Binary alloy on the hcp lattice, with V₁, V₁′, V₄, W₁ and W₂

The infinite hcp lattice consists of the integer points (x, y, z) with x − y ≡ 0 mod 3 for even z and x − y ≡ 1 mod 3 for odd z, with metric R² = x² + xy + y² + 2z². Each site has an occupation n = 0 or 1, and H = Σ V nᵢnⱼ + Σ W nᵢnⱼnₖ, counting each pair once, with couplings labelled by symmetry class. A solute atom has n = 1, and a host atom n = 0. W₁ acts on every image of the equilateral triangle (0,0,0), (1,1,0), (−1,2,0) (1 per site). W₂ acts on every image of the equilateral triangle (0,0,0), (1,1,0), (1,0,1) (6 per site).

class | R² | example | pairs per site
1 | 3 | (0,0,0) to (1,1,0), Δz = 0 | 3
1′ | 3 | (0,0,0) to (1,0,1), Δz = ±1 | 3
4 | 9 | (0,0,0) to (2,1,1), Δz = ±1 | 6

Bound the least energy per site E₀ at each concentration θ from 0 to 1/2, for (V₁, V₁′, V₄, W₁, W₂) = (5, 4, −3, −1, 2).

With spatial averages θ = ⟨n⟩, P = ⟨nᵢnⱼ⟩ and T = ⟨nᵢnⱼnₖ⟩, the energy per site is E = 3V₁P₁ + 3V₁′P₁′ + 6V₄P₄ + W₁T₁ + 6W₂T₂. An inequality that holds in every state of a small cluster can be averaged over all the cluster's symmetry images. That makes it a linear constraint on these moments in any configuration, periodic or not. Below, a, b, c, … are the values on a cluster's sites, in order, and brackets give the classes of their pairs. Coexisting domains of two structures attain the chord between their points (θ, E). Kanamori's method proves a chord to be E₀ by writing E minus the chord as a sum of nonnegative terms.

For (5, 4, −3, −1, 2), E = 15P₁ + 12P₁′ − 18P₄ − T₁ + 12T₂. A search of periodic cells suggests these structures, with moments (θ, P₁, P₁′, P₄, T₁, T₂):
I: the pure host; (0, 0, 0, 0, 0, 0); E = 0
II: solute atoms only where 4x − y ≡ 0, 7 mod 18 (12-site cell, space group P2₁/m); (1/6, 0, 0, 1/12, 0, 0); E = −3/2
III: solute atoms only where x − y ≡ 0, 4 mod 9 (6-site cell, space group Cmcm); (1/3, 1/9, 0, 2/9, 0, 0); E = −7/3
IV: solute atoms only where 2x − 4y + 7z ≡ 0, 1, 2, 5, 7, 8, 12 mod 14 (14-site cell, space group P-6); (1/2, 3/14, 1/7, 5/14, 1/14, 0); E = −11/7

On the triangle a (0,0,0), b (−1,2,0), c (2,1,1) [ab in class 1; ac, bc in 4], the integer N = a+b−c has ⟨N⟩ = θ and ⟨N²⟩ = 3θ + 2P₁ − 4P₄, so N(N−1) ≥ 0 gives L₁ = θ + P₁ − 2P₄ ≥ 0.
On the equilateral triangle a (0,0,0), b (1,1,0), c (−1,2,0) [all pairs in class 1; abc in T₁], ⟨ab(1−c) + ac(1−b) + bc(1−a)⟩ = 3P₁ − 3T₁, so L₂ = P₁ − T₁ ≥ 0.
Chord I–II is exact, as E + 9θ = 9L₁ + L₂ + 5P₁ + 12P₁′ + 12T₂ ≥ 0.
On a (0,0,0), b (1,1,0), c (−1,2,0), d (0,3,0), e (1,0,1), f (−1,1,1), g (2,1,1), k (0,2,1), add these lines, whose means follow the arrows:
  6(d + g) − 2(a + b + c + e + f + k) → 0
  8(ac + ef) + 3(cd + eg) + 2(ab + bc + ek + fk) → 30P₁
  8af + 5(ae + cf) + 2(be + bk + ck) + bg + dk → 26P₁′
  −6(ag + cg + de + df) → −24P₄
  2(ak + bf + ce) − 6dg → 0, in a further class 2, with R² = 6
  −3(abc + efk) → −6T₁
  −(bck + beg + bek + cdk) − 2(abe + bdk + bgk + cfk) − 8(acf + aef) → −28T₂
Over 2⁸ states the least sum is −2, so L₃ = 1 + 15P₁ + 13P₁′ − 12P₄ − 3T₁ − 14T₂ ≥ 0.
Chord II–III is exact, as E − (−5θ − 2/3) = 5L₁ + (2/3)L₃ + (10/3)P₁′ + T₁ + (64/3)T₂ ≥ 0.
On the regular octahedron a (0,0,0), b (1,1,0), c (−1,2,0), d (1,0,1), e (−1,1,1), f (0,2,1), add:
  −2(a + b + c + d + e + f) → −12θ
  2(ad + ae + bd + bf + ce + cf) → 12P₁′
  2(abc + def) → 4T₁
  −(abd + ace + ade + bcf + bdf + cef) → −6T₂
Over 2⁶ states the least sum is −4, so L₄ = 2 − 6θ + 6P₁′ + 2T₁ − 3T₂ ≥ 0.
On a (2,−1,0), b (0,0,0), c (−2,1,0), d (1,1,0), e (−1,2,0), f (0,3,0), g (0,−1,1), k (1,0,1), l (−1,1,1), m (2,1,1), o (0,2,1), p (−2,3,1), add:
  2(a + c + f + g + m + p) − 12(b + d + e + k + l + o) → −60θ
  6(bd + be + de + kl + ko + lo) + ab + ad + bc + ce + df + ef + gk + gl + km + lp + mo + op → 48P₁
  8(bk + bl + dk + do + el + eo) + 2(ak + bg + cl + dm + ep + fo) → 60P₁′
  −2(al + ao + bm + bp + ck + co + dg + dp + eg + em + fk + fl) → −24P₄
  4(bo + dl + ek) − 2(ag + am + cg + cp + fm + fp) → 0, in class 2
  −2(bde + klo) → −4T₁
  −(abk + adk + bcl + bgk + bgl + cel + dfo + dkm + dmo + efo + elp + eop) − 2(bdk + bel + bkl + deo + dko + elo) → −24T₂
Over 2¹² states the least sum is −20, so L₅ = 5 − 15θ + 12P₁ + 15P₁′ − 6P₄ − T₁ − 6T₂ ≥ 0.
On a cluster of 9 sites, optimized weights (not listed), checked on all 2⁹ states, give L₆ = 1 − θ + 2P₁ + 4P₁′ − 4P₄ − T₁ + T₂ ≥ 0.
Chord III–IV is exact, as E − ((32/7)θ − 27/7) = (43/7)L₁ + (1/21)L₄ + (2/3)L₅ + (3/7)L₆ + (110/7)T₂ ≥ 0.

The formation energies E − 20θ are −29/6 (II), −9 (III) and −81/7 (IV). A linear program at fixed θ also bounds E₀, starting from the range that the one-site moment leaves each term alone (Fréchet's inequalities). The table gives its bound at the θ of II, III and IV as larger clusters are admitted, and the worst gap there, relative to the 291/56 by which IV beats a random arrangement with the same θ, which has E = 29/8.

θ | 1/6 | 1/3 | 1/2 | gap
each term alone (Fréchet) | −19/6 | −19/3 | −19/2 | 153%
plus L on ≤ 3 sites | −3/2 | −3 | −9/2 | 56%
plus L on ≤ 6 sites | −3/2 | −3 | −5/2 | 18%
plus L on ≤ 8 sites | −3/2 | −7/3 | −5/2 | 18%
plus L on ≤ 9 sites | −3/2 | −7/3 | −5/2 | 18%
plus L on ≤ 12 sites | −3/2 | −7/3 | −11/7 | 0

The searches whose results were kept took 1 s.